Is the ground state in a magnetic field rotationally symmetric?

(a) A particle in the plane has H = −∇² − BL + B²r²/4 + v, with L its angular momentum, B = 1 and v = r⁴/2 − 2r². Let E(m) be its lowest energy with L = m. Without a field the ground state has m = 0. Prove or refute that it still has.
(b) As in (a), with v = 2r⁴ − 2r².

Bounds are rounded outwards (lower ones down, upper ones up). Differences and percentages come from the rounded numbers as printed.

(a) For ψ = rᵐe^(imθ)f(r) with m ≥ 0, f is a radial function in 2m + 2 dimensions with V = v + B²r²/4 − mB, and E(−m) = E(m) + 2mB.

For m = 0, V = r⁴/2 − 7r²/4. Take ψ = (1 + r²)φ with φ = e^(−3r²/4), so that ψ′/φ = r/2 − 3r³/2. Averaging over the normalized φ², ⟨rⁿ⁺²⟩/⟨rⁿ⟩ = (n + 2)/3, so ⟨r²⟩ = 2/3, ⟨r⁴⟩ = 8/9, ⟨r⁶⟩ = 16/9 and ⟨r⁸⟩ = 128/27. Then
  norm = ⟨r⁴ + 2r² + 1⟩ = 8/9 + 4/3 + 1 = 29/9
  kinetic = ⟨9r⁶/4 − 3r⁴/2 + r²/4⟩ = 4 − 4/3 + 1/6 = 17/6
  potential = ⟨r⁸/2 − 3r⁶/4 − 3r⁴ − 7r²/4⟩ = 64/27 − 4/3 − 8/3 − 7/6 = −151/54
and E(0) ≤ (17/6 − 151/54)/(29/9) = 1/87 < 0.02.

For m = 1, V = r⁴/2 − 7r²/4 − 1. For real W(r), integrating ‖f′ + Wf‖² by parts gives H = A†A + U, with A = d/dr + W and U = V + div W − W², where div W = W′ + 3W/r (it is enough to treat f that vanish near r = 0). As A†A ≥ 0, E(1) ≥ inf U, and a number lies under U if the difference can be written with no negative term. With W = br² + a/r, U = (1/2 − b²)r⁴ − 7r²/4 + (5b − 2ab)r − 1 + (2a − a²)/r², and inf U is largest near a = 0.0270 and b = 0.579. For W = 7r²/12 + 7/(240r),
  div W = 35r/12 + 7/(120r²) and W² = 49r⁴/144 + 49r/1440 + 49/(57600r²)
  U = 23r⁴/144 − 7r²/4 + 4151r/1440 − 1 + 3311/(57600r²)
  r²(U − 3/20) = 23r⁶/144 − 7r⁴/4 + 4151r³/1440 − 23r²/20 + 3311/57600 = (r − 2/5)²[r(r − 5/3)²(23r/144 + 713/1080) + (301/3600)(r − 2)² + 23449r/972000 + 19/9000] + 637r/25000 + 2907/800000 ≥ 0
so E(1) ≥ 3/20 = 0.15.

For m = 2 take W = r:
  div W = 6 and W² = r²
  U = r⁴/2 − 11r²/4 + 4
  U − 7/32 = r⁴/2 − 11r²/4 + 121/32 = (1/2)(r² − 11/4)² ≥ 0
Each further unit of m adds 2W/r − B = 1 to U, so E(m) ≥ 7/32 > 0.21 for all m ≥ 2. The claim is true here.

Uncertified, the levels for m = 0 to 2 are −0.018, 0.306 and 1.212. The proved E(1) − E(0) ≥ 0.15 − 0.02 = 0.13 is 40% of the numerical difference.

(b) For m = 0, V = 2r⁴ − 7r²/4. The state ψ = e^(−ar²/2) has ⟨rⁿ⁺²⟩/⟨rⁿ⟩ = (n + 2)/(2a), and kinetic energy a. So ⟨H⟩ = a + 4/a² − 7/(4a), which has a minimum near a = 1.71, and a = 2 gives E(0) ≤ 2 + 1 − 7/8 = 17/8 < 2.13.

For m = 1, V = 2r⁴ − 7r²/4 − 1. With W = ar, U = 2r⁴ − (a² + 7/4)r² + 4a − 1, and inf U is largest near a = 1.71. For W = 2r,
  div W = 8 and W² = 4r²
  U = 2r⁴ − 23r²/4 + 7
  U − 17/6 = 2r⁴ − 23r²/4 + 25/6 = 2(r² − 23/16)² + 13/384 ≥ 0
so E(1) ≥ 17/6 > 2.83.

With the same W, each further unit of m adds 2W/r − B = 3 to U. So the bound holds for every m ≥ 1, and the claim is true here.

Uncertified, the levels for m = 0 to 2 are 1.963, 4.126 and 7.015. The proved E(1) − E(0) ≥ 2.83 − 2.13 = 0.7 is 32% of the numerical difference.